Density-matrix conditions for a C₁₁H₁₁ anion with one hexagon in the Hubbard model

The neutral parent is C₁₁H₁₁, with the SMILES [CH2]C(=C)C(=C)c1ccccc1. Its 11 carbons, numbered in that order, have one π orbital each, and the 11 bonds are 1–2–3, 4–5, 6–7–8–9–10–11, 2–4, 4–6 and 6–11. The Hamiltonian is H = −t Σ hᵢⱼ + U Σ nᵢ↑nᵢ↓, where hᵢⱼ = Σσ (c†ᵢσ cⱼσ + h.c.) hops along a bond. Here t = 1 and U = 6, so energies are in units of t.

We bound E₀, the lowest energy of this finite lattice model with 12 π electrons and any spin, by minimizing ⟨H⟩ under conditions that every two-electron density matrix obeys. The dual solutions are verified in interval arithmetic.

Bounds are rounded outwards (lower ones down, upper ones up). Gaps, gains and their percentages come from the printed numbers.

The Hückel levels are ±2.251, ±1.795, ±1.161, ±1, ±0.603 and 0, so 12 free electrons close a shell below a gap of 0.603. The best determinant found, with Sᶻ = 1, gives E₀ ≤ 1.498 and a Lanczos vector of spin 0 over 213,444 determinants gives E₀ ≤ 0.038, a correlation energy of 1.460.

Averaged over spin rotations and the four permutations of the atoms that preserve H, the one- and two-electron density matrices have 1645 distinct entries, which fix ⟨H⟩ and are tied by ⟨Σnᵢ⟩ = 12 and ⟨c†c(Σnᵢ − 12)⟩ = 0. Condition D asks for ⟨A†A⟩ ≥ 0 for every combination A of products cc, which gives blocks of 66 singlet and 55 triplet pairs. Alone, it lets all 66 electron pairs take the ground state of two electrons with the one-body terms divided by 11. That energy is at least −0.3736 for a singlet and −0.3679 for a triplet, so E₀ ≥ 66×(−0.3736) = −24.6576. This puts 9.73 electrons in one orbital.

Q does the same for c†c†, and G for c†c less a constant, with 121 charge and 121 spin operators. T1 and T2 ask for ⟨A†A + AA†⟩ ≥ 0 with A made of ccc or of c†cc, in which three-electron terms cancel. Here their terms lie on at most two atoms or on one of the 14 connected triples. Symmetry splits the blocks further.

conditions | largest block | seconds | E₀ ≥ | gap/correlation energy
DQ | 40 | 3.6 | −3.889 | 269%
DG | 69 | 8.9 | −1.960 | 137%
DQG | 69 | 10 | −1.068 | 76%
DQG + T1 | 78 | 13 | −0.709 | 51%
DQG + T2 terms within a bond | 69 | 10 | −0.983 | 70%
DQG + T2 terms on any two atoms | 191 | 16 | −0.640 | 46%
DQG + T1 + T2 | 242 | 26 | −0.397 | 30%

The optima found violate the missing conditions by these lowest eigenvalues, for A with a unit vector of coefficients over distinct products of spin orbitals.

optimum | Q (singlet, triplet) | G (charge, spin) | T1 (spin ½, 3/2) | T2 (spin ½, 3/2)
D | −4.7, −4.7 | −19, −49 | −3.6, −2.6 | −23, −22
DQ | imposed | −0.70, −0.71 | −0.12, −0.076 | −0.73, −0.71
DG | −0.16, −0.081 | imposed | −0.10, −0.024 | −0.13, −0.070
DQG | imposed | imposed | −0.075, −0.020 | −0.082, −0.041
DQG + T1 | imposed | imposed | imposed | −0.040, −0.041

A most violated T2 operator at the DQG optimum has 2%, 69% and 29% of its weight on one, two and three atoms. Of the 0.671 that T1 and T2 gain together, T1 alone brings 54% and T2 within bonds 13%. Taking one block out of DQG lowers its unrounded bound by 0.753 for Q's singlets, 0.453 for G's spin block, 0.233 for D's singlets, 0.110 for G's charge block and 0.030 for Q's triplets, and by under 0.001 for D's triplets. Some of the uncertified optimal moments compare with the symmetry-averaged trial state's as follows.

moment | DQ | DQG | all five | trial state
⟨n₁⟩ | 1.095 | 1.072 | 1.051 | 1.019
⟨n₂⟩ | 1.111 | 1.110 | 1.081 | 1.045
⟨n₄⟩ | 1.097 | 1.112 | 1.129 | 1.157
⟨n₅⟩ | 1.086 | 1.064 | 1.070 | 1.065
⟨n₆⟩ | 1.094 | 1.112 | 1.139 | 1.194
⟨n₁↑n₁↓⟩ | 0.101 | 0.088 | 0.076 | 0.048
⟨n₂↑n₂↓⟩ | 0.129 | 0.153 | 0.146 | 0.115
⟨n₄↑n₄↓⟩ | 0.114 | 0.154 | 0.186 | 0.213
⟨n₅↑n₅↓⟩ | 0.097 | 0.083 | 0.093 | 0.086
⟨n₆↑n₆↓⟩ | 0.111 | 0.153 | 0.194 | 0.247
⟨h₁₂⟩ | 1.083 | 0.839 | 0.827 | 0.801
⟨h₂₄⟩ | 0.610 | 0.713 | 0.735 | 0.625
⟨h₄₅⟩ | 1.252 | 0.900 | 0.879 | 0.805
⟨h₄₆⟩ | 0.756 | 0.750 | 0.818 | 0.884
⟨h₆₇⟩ | 0.905 | 0.799 | 0.818 | 0.727
⟨S₁·S₂⟩ | −0.886 | −0.360 | −0.341 | −0.373
⟨S₂·S₄⟩ | −0.235 | −0.176 | −0.173 | −0.138
⟨S₄·S₅⟩ | −1.107 | −0.410 | −0.360 | −0.294
⟨S₄·S₆⟩ | −0.389 | −0.188 | −0.188 | −0.201
natural occupation 5 | 1.813 | 1.567 | 1.590 | 1.568
natural occupation 6 | 1.303 | 1.164 | 1.083 | 1.011
natural occupation 7 | 0.696 | 0.827 | 0.930 | 1.000
natural occupation 8 | 0.307 | 0.573 | 0.572 | 0.463

As U varies, the first three rungs give these lower bounds.

U | best determinant | trial spin | E₀ ≤ | DQ | DG | DQG | last gap/correlation energy
−4 | −29.096 | 0 | −30.295 | −184.934 | −30.818 | −30.675 | 32%
1 | −10.255 | 0 | −10.447 | −11.038 | −10.532 | −10.479 | 17%
2 | −6.950 | 0 | −7.670 | −9.166 | −8.106 | −7.851 | 25%
4 | −1.943 | 1 | −3.280 | −6.322 | −4.550 | −4.006 | 54%
8 | 4.255 | 0 | 2.849 | −1.620 | 0.115 | 1.466 | 98%
16 | 13.250 | 0 | 12.245 | 6.880 | 6.343 | 10.313 | 192%